A spin-5 Bose gas with collision energies 0, 2, 2, 2, 2, 5: bounds for all particle numbers

N bosons of spin f = 5 share one spatial mode, so each has 11 states. With n_F the number of pairs of total spin F = 0, 2, 4, 6, 8, 10,
H = 2 n₂ + 2 n₄ + 2 n₆ + 2 n₈ + 5 n₁₀.
Bound the ground-state energy E_N for every N, and the energy per pair e = lim 2E_N/N².

Bounds are rounded outwards (lower ones down, upper ones up). Pair fractions are rounded to sum to 1.

The energy per pair is linear in the fractions x_F of pairs with each F, and any condensate bounds it from above. In one Zeeman state the x_F are squared Clebsch–Gordan coefficients, and the energies are about 5 for |5⟩, 3.579 for |4⟩, 3.254 for |3⟩, 3.115 for |2⟩, 3.050 for |1⟩ and 2.849 for |0⟩. The lowest has x = (1/11, 50/429, 18/143, 80/561, 490/2717, 15876/46189). Among all superpositions of two Zeeman states, the following have the two lowest interior minima. The state √p |3⟩ + √(1 − p) |−3⟩ has at most (1051/323) p² + (1051/323) (1 − p)² + 3.40426 p(1 − p), which is at most 2.478 at p = 1/2. The state √p |4⟩ + √(1 − p) |−4⟩ has at most (68/19) p² + (68/19) (1 − p)² + 3.2793 p(1 − p), which is at most 2.610 at p = 1/2. Varying all 11 amplitudes gives e ≤ 2.475, with x ≈ (0.0909, 0, 0.1259, 0.2406, 0.3239, 0.2187).

For k = 1, …, 10, the rank-k multipole's square, N + 2 Σ R_k(F) n_F with the 6j symbol R_k(F) = 11{5 5 F; 5 5 k}, isn't negative. So G_k = Σ R_k(F) x_F ≥ −1/(N − 1), which tends to 0. Minimizing over the x_F under such conditions bounds e from below. Start from e ≥ 0 at x₀ = 1, and each time impose the violated one that gains most. Only the closest runners-up are named, and bounds come from the unrounded minima.
1. G₁ = (−30 x₀ − 27 x₂ − 20 x₄ − 9 x₆ + 6 x₈ + 25 x₁₀)/30 is −1 there. Imposing G₁ ≥ 0 gives e ≥ 1.666, at x₀ = 1/6 and x₈ = 5/6. In its place, G₃ (which was −1.0) would give 1.449, G₅ (which was −1.0) would give 1.405 and G₉ (which was −1.0) would give 1.368.
2. G₃ = (−2730 x₀ − 1232 x₂ + 805 x₄ + 1036 x₆ − 924 x₈ + 900 x₁₀)/2730 is −35/78 there. Imposing G₃ ≥ 0 gives e ≥ 2.097, at x₆ = 15/34, x₈ = 10/19 and x₁₀ = 21/646. In its place, G₂ (which was −0.21) would give 1.889, G₉ (which was −0.16) would give 1.862 and G₇ (which was −0.030) would give 1.702.
3. G₂ = (390 x₀ + 277 x₂ + 60 x₄ − 149 x₆ − 174 x₈ + 225 x₁₀)/390 is −5/13 there. Imposing G₂ ≥ 0 gives e ≥ 2.426, at x₀ ≈ 0.130, x₆ ≈ 0.378, x₈ ≈ 0.263 and x₁₀ ≈ 0.229.
4. G₅ = (−156 x₀ + 22 x₂ + 40 x₄ − 59 x₆ + 66 x₈ + 9 x₁₀)/156 is −0.148 there. Imposing G₅ ≥ 0 gives e ≥ 2.474, at x₀ ≈ 0.091, x₄ ≈ 0.126, x₆ ≈ 0.240, x₈ ≈ 0.324 and x₁₀ ≈ 0.219. In its place, G₉ (which was −0.080) would give 2.474.
All 10 now hold. As Σ x_F = 1,
2 x₂ + 2 x₄ + 2 x₆ + 2 x₈ + 5 x₁₀ = 8791/3553 + (12213/7106) G₁ + (46774/31977) G₃ + (21905/21318) G₂ + (10244/31977) G₅ + (928/969) x₂,
so for every N, (8791/3553) N(N − 1) − (48278/10659) N ≤ 2E_N ≤ 2.475 N(N − 1).

Before rounding, the two sides agree within 10⁻⁵, so no condensate beats the best one found by more than that, while the mean over all pair states is 193/66. Unrounded, the best condensate has, for k ≤ 8, G₁ ≈ 0, G₂ ≈ 0, G₃ ≈ 0, G₄ ≈ 0.15, G₅ ≈ 0, G₆ ≈ 0.20, G₇ ≈ 0, G₈ ≈ 0.21.

At finite N, the bounds on E_N are:
N | ≥ (same certificate) | ≥ (linear program at this N) | ≤ (diagonalization) | ≤ (condensate)
5 | 13.4 | 15.3 | 18.6 | 24.8
6 | 23.5 | 24.5 | 27.9 | 37.2
8 | 51.1 | 51.3 | 56.9 | 69.3
9 | 68.6 | 68.7 | 76.6 | 89.1
12 | 136.1 | 136.1 | 144.6 | 163.4